Sums of squares for the gap of a 5-state chain with a matrix-product ground state

On an infinite chain with the states |0⟩, |1⟩, |2⟩, |3⟩, |4⟩, Ω has amplitudes ⋯A(s₁)A(s₂)⋯, where
A(0) = [[2,−1,0], [2,0,0], [0,0,−1]]
A(1) = [[0,0,2], [0,0,−1], [0,1,0]]
A(2) = [[0,0,1], [0,0,2], [−2,2,0]]
A(3) = [[2,2,0], [1,1,0], [0,0,2]]
A(4) = [[1,−1,0], [−1,0,0], [0,0,2]]
In H = Σhᵢ, each h projects 2 adjacent sites on the kernel of their density matrix in Ω. Bound the bulk gap Δ.

All bounds are rounded outwards (lower ones down, upper ones up). The percentage width comes from the printed bounds, as does the percentage after “at least”, which is rounded down.

The entries of A(s₁)A(s₂) give the 2-site states that occur in Ω:
(1,1): 2|00⟩ + 3|03⟩ + 3|04⟩ − 4|12⟩ − 2|22⟩ + 8|30⟩ + 6|33⟩ + |43⟩ + 2|44⟩
(1,2): −2|00⟩ + 3|03⟩ − 2|04⟩ + 2|11⟩ + 4|12⟩ + |21⟩ + 2|22⟩ − 2|30⟩ + 6|33⟩ − 2|34⟩ − |40⟩ + |43⟩ − |44⟩
(1,3): 5|01⟩ − 2|10⟩ + 4|13⟩ + 4|14⟩ − |20⟩ + 2|23⟩ + 2|24⟩ + 2|31⟩ + 6|32⟩ + 3|41⟩ − |42⟩
(2,1): 4|00⟩ + 4|03⟩ + 2|04⟩ + 2|12⟩ − 4|22⟩ + 4|30⟩ + 3|33⟩ − 2|40⟩ − 2|43⟩ − |44⟩
(2,2): −2|00⟩ + 4|03⟩ − 2|04⟩ − |11⟩ − 2|12⟩ + 2|21⟩ + 4|22⟩ − |30⟩ + 3|33⟩ − |34⟩ + |40⟩ − 2|43⟩ + |44⟩
(2,3): 4|01⟩ + 2|02⟩ + |10⟩ − 2|13⟩ − 2|14⟩ − 2|20⟩ + 4|23⟩ + 4|24⟩ + |31⟩ + 3|32⟩ − 2|41⟩ − |42⟩
(3,1): 2|02⟩ + 2|10⟩ + |13⟩ − |14⟩ − 2|23⟩ − 4|24⟩ − 4|32⟩ − 4|42⟩
(3,2): −|01⟩ − 2|02⟩ + |13⟩ + 2|20⟩ − 2|23⟩ + 2|24⟩ + 2|31⟩ + 4|32⟩ + 2|41⟩ + 4|42⟩
(3,3): |00⟩ − 2|03⟩ − 2|04⟩ − |11⟩ + 2|12⟩ − 6|21⟩ + 2|22⟩ − 2|30⟩ + 4|33⟩ + 4|34⟩ − 2|40⟩ + 4|43⟩ + 4|44⟩
They span 9 of 25 dimensions. Products of length 2 span all 3×3 matrices and 3 sites have exactly 9 zero-energy states. So on any longer stretch those differ only by their end indices, and Ω is the infinite chain's only one. The range of h, split into the parts P that it does not mix, is the orthogonal complement, spanned by these vectors:
P₁: |03⟩ − |33⟩ − |34⟩ − |40⟩ + |43⟩ + |44⟩; |03⟩ + |04⟩ − 2|11⟩ − |12⟩ − |30⟩ − |40⟩ + 2|43⟩ − 2|44⟩; |00⟩ − |03⟩ − 2|04⟩ + |11⟩ − |12⟩ − 2|22⟩ − |30⟩ + |33⟩ − |34⟩ + |40⟩ − |43⟩ + |44⟩; |00⟩ + |03⟩ + |04⟩ + |11⟩ − 2|21⟩ − |30⟩ − |34⟩ + 3|40⟩; |00⟩ − 2|03⟩ − |04⟩ − |11⟩ + |12⟩ + 2|22⟩ + 2|30⟩ − 2|34⟩ − |40⟩ − |43⟩; |00⟩ − |04⟩ + |11⟩ + 3|21⟩ + 3|34⟩ + |43⟩; 2|00⟩ − |03⟩ + 3|04⟩ + 2|21⟩ + |22⟩ − 2|30⟩ + |33⟩ + |44⟩; |00⟩ − |04⟩ + 3|11⟩ − 2|12⟩ − 2|21⟩ + |22⟩ − |40⟩ − |43⟩ − 2|44⟩
P₂: |10⟩ + |20⟩ + |23⟩ − |31⟩ + |41⟩; |01⟩ + |10⟩ − |13⟩ + |14⟩ − |24⟩ + |42⟩; 2|02⟩ − |31⟩ + |41⟩ + |42⟩; |02⟩ + 2|13⟩ + |24⟩ − |32⟩ − |41⟩ + |42⟩; |01⟩ − |10⟩ + |13⟩ − |14⟩ + 2|20⟩ − |31⟩ − |41⟩; |01⟩ − |10⟩ − |13⟩ − |14⟩ + |23⟩ − |24⟩ + |31⟩ − |32⟩ + 2|41⟩ + |42⟩; |01⟩ − |02⟩ − |13⟩ + |14⟩ − 2|23⟩ + 2|24⟩ − |32⟩ − |42⟩; |01⟩ − |10⟩ − |13⟩ + |14⟩ + 2|20⟩ + 2|31⟩ − |32⟩ − |41⟩

The transfer map E(X) = ΣA(s)XA(s)ᵀ is [[9,1,1,6,5], [5,2,1,2,0], [5,1,2,2,0], [6,1,1,1,5], [4,−4,−4,5,9]] on X₁₁,X₁₂,X₂₁,X₂₂,X₃₃ and [[4,3,−2,4], [−2,2,−4,3], [−2,4,4,3], [−4,3,−2,2]] on X₁₃,X₂₃,X₃₁,X₃₂. From (x + 1)(x − 1)(x − 16)(x² − 5x − 4)(x² − 7x − 28)(x² − 7x + 52) = 0 its top eigenvalue is λ = 16, with left eigenvector L = [[4,−1,0], [−1,3,0], [0,0,5]] and right R = [[273,131,0], [131,169,0], [0,0,127]]. The next in modulus is 9.84, so the correlation length is 2.06.

One site has density matrix [[5199,0,0,3094,−1489], [0,3766,253,0,0], [0,253,5124,0,0], [3094,0,0,13100,2864], [−1489,0,0,2864,4363]]/31552. A single mode Σₓe^(ikx)(Oₓ − ⟨O⟩)Ω is orthogonal to Ω, so Δ is at most its energy f/S, where f and S are the Fourier sums over all x of ⟨O₀†HOₓ⟩ and of the connected Cₓ = ⟨O₀†Oₓ⟩. Cₓ and S come from unrounded values. The 9 best distinct bounds from the |s⟩⟨t|, with k the best multiple of π/2 or π/3 for each O:
O | ⟨O⟩ | C₀, C₁, C₂ | f | k | S | Δ ≤
|0⟩⟨3| | 91/928 | 0.406, 0.0606, 0.0290 | 0.4483 + 0.03104 cos k | 0 | 0.6711 | 0.715
|1⟩⟨1| | 0.119 | 0.105, −0.00529, 0.00564 | 0.1219 − 0.01301 cos k | 0 | 0.1206 | 0.903
|2⟩⟨2| | 0.162 | 0.136, −0.00423, 0.00668 | 0.151 − 0.0105 cos k | 0 | 0.159 | 0.884
|2⟩⟨4| | 0 | 0.138, 0.0220, −0.000197 | 0.1430 + 0.01279 cos k | π/3 | 0.1704 | 0.877
|3⟩⟨0| | 91/928 | 0.155, 0.0606, 0.0290 | 0.1162 + 0.02665 cos k | 0 | 0.4207 | 0.340
|3⟩⟨1| | 0 | 0.119, 0.0125, −0.00702 | 0.12403 − 0.0035063 cos k | π/3 | 0.15476 | 0.791
|3⟩⟨2| | 0 | 0.162, 0.0218, 0.00873 | 0.1744 + 0.01019 cos k | 0 | 0.2259 | 0.818
|3⟩⟨3| | 0.415 | 0.243, 0.0360, 0.0284 | 0.208 − 0.00636 cos k | 0 | 0.459 | 0.440
|3⟩⟨4| | 0.0908 | 0.130, 0.00891, 0.00511 | 0.1445 − 0.001726 cos k | 0 | 0.1816 | 0.787
Optimizing a plane wave of one tensor B that replaces the A's on 1, 2, 3 sites (36, 180, 900 parameters, 7 s) gives Δ ≤ 0.0705, 0.0611, 0.0596 at k = 0.

Lower bounds. Let εₘ be the least nonzero level of m consecutive terms with open ends. Terms more than 1 apart commute, so their products are ≥ 0, and ‖h‖ ≤ 1. Squaring the block and adding its translates, as Knabe did, then gives Δ ≥ (mεₘ − 1)/(m − 1), which no length below makes positive. More flexibly, a semidefinite program makes Σᵢⱼhᵢhⱼ/(m − |i − j|) − γΣhᵢ/m + Y⊗1 − 1⊗Y ≥ 0 on the block, where Y acts on the excited states of m − 1 terms, within each class of strings that they connect. Over all translates Y cancels and only distant products are missing, so H² ≥ γH and Δ ≥ γ.
m | largest matrix | εₘ ≥ | unknowns in Y | γ | seconds
2 | 63 | 0.0853 | 72 | fails (≈ −0.43) | 0.06
3 | 313 | 0.0808 | 3422 | 0.0128 | 14

What mattered at m = 3. Each version of that inequality is limited by a worst block state (uncertified), whose products at distance 0, 1, … add up to about the best γ, in units of its energy. With Y = 0 it has 15, 52, 33% of its energy on successive terms, whereas Y forces equal shares.
version | % of its energy in the leading parts of h | products by distance | γ
Y = 0 | P₂: 57, P₁: 43 | 1.000, −1.390, 0.053 | none
no products beyond distance 1 | P₁: 51, P₂: 49 | 1.000, −1.184 | none
full | P₁: 55, P₂: 45 | 1.0000, −1.0540, 0.0669 | 0.0128
The best trial state puts 56, 44% of its energy in P₁, P₂.

So 0.0128 ≤ Δ ≤ 0.0596, a width of 79% of the upper bound. The level ε₃ exceeds Δ by at least 35%. A ring of 6 sites has gap 0.0552 (uncertified).